Entropy of a four-state model with anisotropic exclusions on the square lattice

Each site of the infinite square lattice is in one of the states a, b, c, d. Neighbours along x may not form the pairs bb, cc or dd, and neighbours along y may not form the pairs aa, ac or cc, in either order. All allowed configurations have weight 1. Bound κ = lim Z^(1/N), where Z sums these weights on a rectangle of N sites with free boundaries. The entropy per site is ln κ.

Bounds are rounded outwards (lower ones down, upper ones up). Gaps and percentages come from the printed numbers.

Let λₙ and μₙ be the growth factors of Z per row on an open strip and on a cylinder, with rows of n sites along x. Building Z column by column instead uses a matrix S that is symmetric, because the weights are mirror symmetric. Rayleigh's principle for S, with half of a strip as trial vector, gives κ^(n−m) ≥ λₙ/λₘ for odd m < n, and tr Sⁿ gives κⁿ ≤ μₙ for even n (Calkin–Wilf).

Each growth factor is the top eigenvalue of a transfer matrix T. Rows equivalent under spatial symmetry or exchanging b with d form one class, as do those joined by a slash, which continue alike. Entry (i, j) sums the weights of all rows of class j that can follow one of class i. Rows that are forbidden, or that nothing can follow, are left out.

Strip of 1, on a, b, c: T = [0 2 0; 1 2 1; 0 2 0] has the characteristic factor x² − 2x − 4, so λ₁ = 1 + √5 ≈ 3.2361.
Strip of 2, on aa/ac, ab/bc, bd: T = [0 0 2; 0 4 2; 3 8 2] has the characteristic factor x³ − 6x² − 14x + 24, so λ₂ ≈ 7.4472. Closing it changes nothing, so μ₂ = λ₂.
Strip of 3, on aaa/aac/aca/cac, aab/acb/bac, aba/abc/cbc, abd/bdc, bab/bad/bcb/bcd, bdb: T = [0 0 0 0 0 2; 0 0 0 4 0 2; 0 0 0 0 8 2; 0 6 0 4 8 2; 0 0 8 8 0 2; 5 12 8 8 8 2] maps (5, 11, 16, 26, 24, 44) to (88, 192, 280, 450, 424, 773), so 450/26 ≤ λ₃ ≤ 424/24. Numerically, λ₃ ≈ 17.498.
Cylinder of 3, on aab/abc, abd/bcd: T = [0 4; 6 8], so μ₃ = 4 + 2√10 ≈ 10.325.
Strip of 4, on aaaa/aaac/aaca/acac/caac, aaab/aacb/acab/baac/bcac, aaba/aabc/abac/abca/acbc/cabc, aabd/acbd/bdac, abab/abad/abcb/abcd/babc/badc/bcbc/bcdc, abda/abdc/cbdc, abdb/bdbc, baab/baad/bacb/bacd, babd/badb/bcbd/bcdb, bdbd: T = [0 0 0 0 0 0 0 0 0 2; 0 0 0 0 0 0 4 0 0 2; 0 0 0 0 0 0 0 0 8 2; 0 0 0 6 0 0 4 0 8 2; 0 0 0 0 16 0 4 0 8 2; 0 0 0 0 0 0 0 12 16 2; 0 10 0 6 16 0 4 12 16 2; 0 0 0 0 0 8 8 0 0 2; 0 0 12 6 16 8 8 0 8 2; 8 20 24 12 32 8 8 12 16 2] maps (11, 24, 35, 56, 79, 74, 132, 51, 124, 226) to (452, 980, 1444, 2308, 3236, 3048, 5416, 2100, 5112, 9304), so 980/24 ≤ λ₄ ≤ 1444/35. Numerically, λ₄ ≈ 41.116.
Cylinder of 4, on aaaa/aaac/acac, aaab/aabc/abac/acbc, aabd/abdc, abab/abad/abcb/abcd/bcbc/bcdc, abdb/bcbd, bdbd: T = [0 0 0 0 0 2; 0 0 0 0 4 2; 0 0 6 0 8 2; 0 0 0 16 8 2; 0 10 12 16 12 2; 7 40 24 32 16 2] maps (10, 21, 39, 61, 92, 167) to (334, 702, 1304, 2046, 3092, 5604), so 334/10 ≤ μ₄ ≤ 3092/92. Numerically, μ₄ ≈ 33.552.

Each eigenvalue lies between a Rayleigh quotient and the largest ratio (Tv)ᵢ/vᵢ of a positive vector (Collatz–Wielandt), and what follows uses those enclosures unrounded, or the exact values. The table takes the best m, and gives the least gap so far in ln κ over the entropy, Δ ≈ 0.855 per site. The time at n = 5 includes finding μ₅.
n | m | κ ≥ | κ ≤ | gap/Δ | time
2 | 1 | 2.3013 | 2.7290 | 20% | <0.01 s
3 | 1 | 2.3253 | – | 19% | <0.01 s
4 | 3 | 2.3497 | 2.4068 | 2.8% | <0.01 s
5 | 3 | 2.3499 | – | 2.8% | 0.03 s
6 | 5 | 2.3501 | 2.3620 | 0.59% | 0.1 s
7 | 5 | 2.3501 | – | 0.59% | 0.1 s
8 | 7 | 2.3501 | 2.3529 | 0.14% | 2 s
9 | 7 | 2.3501 | – | 0.14% | 3 s

Parity matters here: μ₃^(1/3) = 2.177 is below κ. Strips and cylinders with rows along y give 2.346 ≤ κ ≤ 2.366 up to n = 6.

Altogether 2.3501 ≤ κ ≤ 2.3529, so 0.8544 ≤ ln κ ≤ 0.8557. Averaging each interaction independently, like Pauling, gives κ ≈ 4 × 13/16 × 3/4 = 2.4375, whose logarithm lies 4.1% of Δ above the upper bound.